A ground-state bootstrap for the XZ chain with second-neighbour bonds

Each site n ∈ ℤ has a spin ½, with Pauli matrices Xₙ, Yₙ, Zₙ, and

H = Σₙ [−XₙXₙ₊₁ − ZₙZₙ₊₁ + 0.5 (XₙXₙ₊₂ + ZₙZₙ₊₂)].

Without a trial state, bound ⟨ZₙZₙ₊₁⟩ and the energy per site, e, in every translation-invariant ground state.

Bounds are rounded outwards (lower ones down, upper ones up). Widths and percentages come from the printed bounds.

A ground state is stationary and no local operator A can lower its energy, so ⟨[H, A]⟩ = 0 and ⟨A†[H, A]⟩ ≥ 0. Here

[H, Xₙ] = 2i(−Zₙ₋₁Yₙ − YₙZₙ₊₁ + 0.5Zₙ₋₂Yₙ + 0.5YₙZₙ₊₂),
[H, Yₙ] = 2i(−Xₙ₋₁Zₙ + Zₙ₋₁Xₙ + XₙZₙ₊₁ − ZₙXₙ₊₁ + 0.5Xₙ₋₂Zₙ − 0.5Zₙ₋₂Xₙ − 0.5XₙZₙ₊₂ + 0.5ZₙXₙ₊₂),
[H, Zₙ] = 2i(Xₙ₋₁Yₙ + YₙXₙ₊₁ − 0.5Xₙ₋₂Yₙ − 0.5YₙXₙ₊₂).

A semidefinite program over locally translation-invariant density matrices on four spins gives only ⟨ZₙZₙ₊₁⟩ ≥ −1. Each line adds one equation, or the real part of one inequality, rescaled and with its strings translated to the origin. It was picked for its gain and brevity, from up to 12 violated ones tried at that step. Its value at the previous optimum and the program's new bound follow. Any last steps that gained almost nothing are left out.
- A = 3X₁ + iY₁Z₂: ⟨2X₁X₂ + 23Z₁Z₂ − 2X₁X₃ − 16Z₁Z₃ + 3Z₁Z₄⟩ ≥ 6 (was −42.00), and now ⟨ZₙZₙ₊₁⟩ ≥ −0.242.
- A = 2X₁X₂ − Y₁Y₂ + Z₁Z₂: ⟨X₁X₂ + 3Z₁Z₂ − Z₁Z₃ − X₁X₄ − 2Z₁Z₄⟩ ≥ 0 (was −1.55), and now ⟨ZₙZₙ₊₁⟩ ≥ −0.228.
- A = 2X₁ + iY₁Z₂ + iZ₁Y₂: ⟨X₁X₂ + Y₁Y₂ − 7Z₁Z₂ + 5Z₁Z₃ + X₁X₄ − Z₁Z₄⟩ ≤ −2 (was −1.54), and now ⟨ZₙZₙ₊₁⟩ ≥ −0.215.
- A = 2X₁X₂ − 2Y₁Y₂ + Z₁Z₂: ⟨3X₁X₂ + 4Z₁Z₂ − X₁X₃ − 2X₁X₄ − 4Z₁Z₄⟩ ≥ 0 (was −0.24), and now ⟨ZₙZₙ₊₁⟩ ≥ −0.212.

Starting afresh from ⟨ZₙZₙ₊₁⟩ ≤ 1:
- A = Z₁ − iX₁Y₂: ⟨2X₁X₂ − X₁X₃ − Z₁Z₃⟩ ≥ 0 (was −1.00), and now ⟨ZₙZₙ₊₁⟩ ≤ 0.895.
- A = 2Z₁ − 2iX₁Y₂ − iY₁X₂: ⟨20X₁X₂ − 4Y₁Y₂ − 2Z₁Z₂ − 13X₁X₃ − 2Z₁Z₃ + 2X₁X₄ − 4Z₁Z₄⟩ ≥ 4 (was 3.62), and now ⟨ZₙZₙ₊₁⟩ ≤ 0.891.

Starting afresh from e ≤ 2.001:
- A = Y₁ − Y₂ − 2iX₁Z₂: ⟨8X₁X₂ + 4Y₁Y₂ + 8Z₁Z₂ − 5X₁X₃ − 5Z₁Z₃ + X₁X₄ + Z₁Z₄⟩ ≥ 4 (was −20.00), and now e ≤ 0.001.
- A = Z₁ − 2iX₁Y₂ − 2iY₁X₂: ⟨20X₁X₂ − 8Y₁Y₂ + 4Z₁Z₂ − 13X₁X₃ + 2X₁X₄ − 8Z₁Z₄⟩ ≥ 4 (was −8.00), and now e ≤ −0.092.
- A = X₁ + iY₁Z₂ + iZ₁Y₂: ⟨2Y₁Y₂ − 7Z₁Z₂ + 5Z₁Z₃ + 2X₁X₄ − Z₁Z₄⟩ ≤ −2 (was 4.25), and now e ≤ −0.317.

The state may be averaged over complex conjugation and over the Pauli strings that commute with H, which settles many equations. With the remaining ones that fit the window (for single strings A within it), and the inequalities of all A on k adjacent spins, the bounds are as follows. Widths are those of e, relative to the estimate |e| ≈ 0.99999 from the trial state below.

spins | k | equations | ⟨ZₙZₙ₊₁⟩ | e | width / |e| | time
3 | 1 | 0 | −0.251 to 1 | −1.001 to 0.001 | 100% | 0.06 s
4 | 2 | 0 | −0.178 to 0.865 | −1.001 to −0.453 | 55% | 0.07 s
5 | 3 | 6 | 0.039 to 0.621 | −1.001 to −0.670 | 33% | 0.2 s
6 | 4 | 18 | 0.185 to 0.601 | −1.001 to −0.817 | 18% | 7 s

A matrix-product state of bond dimension 2 has ⟨ZₙZₙ₊₁⟩ = 0.5000 and proves e ≤ −0.99999. On six spins:

conditions | ⟨ZₙZₙ₊₁⟩
equations only | −0.937 to 0.712
equations, k = 1 | −0.243 to 0.712
equations, k = 2 | −0.114 to 0.641
equations, k = 3 | 0.058 to 0.607
equations, k = 4 | 0.185 to 0.601
e ≤ −0.99999 only | 0.333 to 0.603
equations, k = 4, e ≤ −0.99999 | 0.333 to 0.601

The interval from commutators, of width 0.416, is 1.5 times wider than the one from the trial energy, of width 0.270. Without a trial state, the best bounds are 0.185 ≤ ⟨ZₙZₙ₊₁⟩ ≤ 0.601 and −1.001 ≤ e ≤ −0.817. They come from the first table's row for six spins. The programs' certificates are not printed.